Weighted Anderson clusters for the spin-(1, ½, 1) Heisenberg chain of linked isosceles triangles

Each cell n ∈ ℤ has spins aₙ, bₙ and cₙ of lengths 1, ½ and 1 (ħ = 1), and

H = Σₙ [aₙ·bₙ + bₙ·cₙ + 0.75 aₙ·cₙ − 1.5 cₙ·aₙ₊₁].

Bound the ground-state energy per cell, e, by sharing each coupling among its copies in a finite cluster, equally and then optimally.

Gaps come from the printed, rounded bounds.

If the translates of K add up to H, then e is at least K's lowest level. All bounds are verified and rounded outwards. On the consecutive sites a₁, b₁, c₁, a₂ (written a₁…a₂), equal shares give

K = a₁·b₁ + b₁·c₁ + (3/4) a₁·c₁ − (3/2) c₁·a₂.

The sectors of K begin at −2.936 for total spin ½ (4 multiplets), −3.0622 for 3/2 (5), −2.207 for 5/2 (3) and 0.25 for 7/2 (1). So e ≥ −3.063.

On a₁…b₂, equal shares give

K = (1/2) (a₁·b₁ + a₂·b₂) + b₁·c₁ + (3/4) a₁·c₁ − (3/2) c₁·a₂.

For total spin 0, with a₁ + b₁ and a₁ + b₁ + c₁ of lengths (½, ½), (3/2, ½), (½, 3/2) or (3/2, 3/2), the matrix is [[1/3, √2/12, −√2/2, 0], [√2/12, −10/3, 0, −√5/2], [−√2/2, 0, 31/12, √5/12], [0, −√5/2, √5/12, 2/3]]. The sectors of K begin at −3.629 for total spin 0 (4 multiplets), −3.302 for 1 (9), −2.626 for 2 (8), −1.617 for 3 (4) and 0.25 for 4 (1). The lowest is a root of 128λ⁴ − 32λ³ − 1400λ² + 1412λ − 163. So e ≥ −3.629.

The lowest multiplet has ⟨a₁·b₁⟩ = 0.50 and ⟨a₂·b₂⟩ = −0.90. To first order, moving part of a positive coupling to a copy with a higher mean raises the level. Optimizing and rounding gives

K = 0.92 a₁·b₁ + 0.08 a₂·b₂ + b₁·c₁ + 0.75 a₁·c₁ − 1.5 c₁·a₂.

The sectors of K begin at −3.046 for total spin 0, −3.0514 for 1, −2.951 for 2, −2.094 for 3 and 0.25 for 4. So e ≥ −3.052.

Matrix-product states of bond dimension χ give e ≤ −2.698 (χ = 2), −2.817 (χ = 4), −2.851 (χ = 8), −2.863 (χ = 16), −2.867 (χ = 32) and −2.868 (χ = 48). For 9 of the 18 clusters tried, picked by their results, the table has the lower bound with equal shares, that level's total spin, and the bound with optimized shares. A gap is the distance to −2.868 as a fraction of |e| ≈ 2.868.

cluster | spins | states | equal shares | total spin | gap | optimized | gap | time
a₁…a₂ | 4 | 54 | −3.063 | 3/2 | 6.8% | −3.063 | 6.8% | 0.01 s
c₁…a₃ | 5 | 162 | −2.996 | ½ | 4.5% | −2.996 | 4.5% | 0.02 s
b₁…a₃ | 6 | 324 | −3.537 | 1 | 23% | −2.994 | 4.4% | 0.05 s
a₁…a₃ | 7 | 972 | −3.005 | 1 | 4.8% | −2.944 | 2.6% | 0.09 s
a₁…b₃ | 8 | 1944 | −3.288 | ½ | 15% | −2.944 | 2.6% | 0.2 s
b₁…c₃ | 8 | 1944 | −3.288 | ½ | 15% | −2.944 | 2.6% | 0.2 s
c₁…a₄ | 8 | 2916 | −2.930 | 1 | 2.2% | −2.910 | 1.5% | 0.1 s
b₁…a₄ | 9 | 5832 | −3.275 | 3/2 | 14% | −2.910 | 1.5% | 0.7 s
a₁…a₄ | 10 | 17496 | −2.961 | ½ | 3.2% | −2.903 | 1.2% | 2 s

So −2.903 ≤ e ≤ −2.868. The lower bound comes from the row a₁…a₄, by a separate certificate that is not printed. The cluster a₁…b₃, which cuts c₀·a₁ on the left and b₃·c₃, a₃·c₃ on the right, leaves an optimized gap of 0.076, which is 1.8 times the 0.042 of c₁…a₄, which cuts b₁·c₁, a₁·c₁ on the left and a₄·b₄, a₄·c₄ on the right. On c₁…a₄ optimizing gains 0.020. With the rest kept equal, reweighting aₙ·bₙ and bₙ·cₙ alone recovers 47% of the unrounded gain; aₙ·cₙ alone, under 0.1%; cₙ·aₙ₊₁ alone, 10% (separate gains need not add up).

On a₁…a₄, the rounded shares below, listed from left to right, prove e ≥ −2.905. This cluster's −2.903 in the table above uses the shares before rounding. At the optimum, some state of the lowest level gives all copies of a term one mean. The means are uncertified.

term | copies' means at equal shares | new shares | common mean at the optimum | trial state
aₙ·bₙ | −0.95, −0.63, −0.02 | 0.04, 0.48, 0.48 | −0.423 | −0.369
bₙ·cₙ | 0.10, −0.08, −0.61 | 0.05, 0.52, 0.43 | −0.319 | −0.369
aₙ·cₙ | −1.03, −1.02, −1.10 | 0.04, 0.38, 0.33 | −0.997 | −0.972
cₙ·aₙ₊₁ | 0.94, 0.96, 0.98 | −0.43, −0.78, −0.29 | 0.942 | 0.935

Periodic rings have the uncertified energies per cell −2.9838 for 2 cells (below [−2.903, −2.868]) and −2.8604 for 3 (above).

With coupling J on cₙ·aₙ₊₁, the cluster a₁…b₂ has these rounded best shares. The upper bounds use χ ≤ 16.

J | equal-share bound | shares of aₙ·bₙ | e ≥ | e ≤
−0.375 | −2.624 | 1, 0 | −2.004 | −1.909
−0.75 | −2.941 | 1, 0 | −2.342 | −2.194
−2.25 | −4.347 | 1, 0 | −3.801 | −3.577
−3 | −5.078 | 1, 0 | −4.544 | −4.307